Bazley's bounds for two electrons on a sphere, with truncated Coulomb repulsion

Two electrons on the surface of a sphere in ℝ³ have H = −½(∇₁² + ∇₂²) + V, with V = 2/(1 + r) along the chord r, for unit radius. E is the lowest level of symmetry ³P°, whose states are functions of r times z₁ − z₂.

Bounds are rounded outwards (lower ones down, upper ones up). Gaps come from the printed numbers.

Write the state as f(r) times the free state with orbital momenta 0 and 1. On f, H = 1 + K + V, and means ⟨…⟩ have the weight r³ on [0, 2]. Here Krᵏ = ¼k(k + 4) rᵏ − k(k + 2) rᵏ⁻², so Kr² = −8 + 3r² and Kr⁴ = −24r² + 8r⁴. ⟨Krᵏ⟩ = 0 and ⟨r⟩ = 8/5 give ⟨r²⟩ = 8/3, ⟨r³⟩ = 32/7, ⟨r⁴⟩ = 8, ⟨r⁵⟩ = 128/9, ⟨r⁶⟩ = 128/5, ⟨r⁷⟩ = 512/11, ⟨r⁸⟩ = 256/3 and ⟨r⁹⟩ = 2048/13.

K has eigenfunctions f₀ = 1, f₁ = 1 − (3/8)r² and f₂ = 1 − r² + (5/24)r⁴, at 0, 3 and 8, and ⟨f₁²⟩ = ⟨1 − (3/4)r² + (9/64)r⁴⟩ = 1 − 2 + 9/8 = 1/8 and ⟨f₂²⟩ = ⟨1 − 2r² + (17/12)r⁴ − (5/12)r⁶ + (25/576)r⁸⟩ = 1 − 16/3 + 34/3 − 32/3 + 100/27 = 1/27. If P projects on the first n, Schwarz's inequality gives Bazley's V ≥ P(PV⁻¹P)⁻¹P. K plus this smaller operator is an n × n matrix with all other levels untouched, so its levels are lower bounds. V⁻¹ = (1 + r)/2 needs
⟨f₀|1 + r|f₀⟩ = ⟨1 + r⟩ = 1 + 8/5 = 13/5
⟨f₀|1 + r|f₁⟩ = ⟨1 + r − (3/8)r² − (3/8)r³⟩ = 1 + 8/5 − 1 − 12/7 = −4/35
⟨f₁|1 + r|f₁⟩ = ⟨1 + r − (3/4)r² − (3/4)r³ + (9/64)r⁴ + (9/64)r⁵⟩ = 83/280
⟨f₀|1 + r|f₂⟩ = ⟨1 + r − r² − r³ + (5/24)r⁴ + (5/24)r⁵⟩ = −8/945
⟨f₁|1 + r|f₂⟩ = ⟨1 + r − (11/8)r² − (11/8)r³ + (7/12)r⁴ + (7/12)r⁵ − (5/64)r⁶ − (5/64)r⁷⟩ = −268/10395
⟨f₂|1 + r|f₂⟩ = ⟨1 + r − 2r² − 2r³ + (17/12)r⁴ + (17/12)r⁵ − (5/12)r⁶ − (5/12)r⁷ + (25/576)r⁸ + (25/576)r⁹⟩ = 11621/135135.
Normalized, V⁻¹ ≈ [[1.300, −0.1616, −0.02199], [−0.1616, 1.186, −0.1895], [−0.02199, −0.1895, 1.161]], which is inverted before rounding.
n = 1 gives the level 2/(13/5) ≈ 0.769 < 3, so E − 1 ≥ 0.769.
For n = 2, inverting and adding K gives [[0.7825, 0.1067], [0.1067, 3.8579]], with lowest eigenvalue 2.3202 − √(1.5377² + 0.1067²) ≈ 0.779 < 8, so E − 1 ≥ 0.778.
For n = 3, inverting and adding K gives [[0.784, 0.112, 0.033], [0.112, 3.882, 0.146], [0.033, 0.146, 8.886]], with lowest eigenvalue 0.780 < 15, so E − 1 ≥ 0.779.

Rayleigh–Ritz in the same functions gives upper bounds. Here are the bounds on E − 1, with gaps relative to V's shift of this level, about 0.780.
n | lower | upper | gap
1 | 0.769 | 0.785 | 2.1%
2 | 0.7787 | 0.7800 | 0.17%
4 | 0.779721 | 0.779777 | 0.0072%
8 | 0.7797727 | 0.7797744 | 0.00022%
16 | 0.779774320 | 0.779774354 | 4.4×10⁻⁶%
32 | 0.77977435310 | 0.77977435366 | 7.2×10⁻⁸%
Altogether 1.77977435310 ≤ E ≤ 1.77977435366.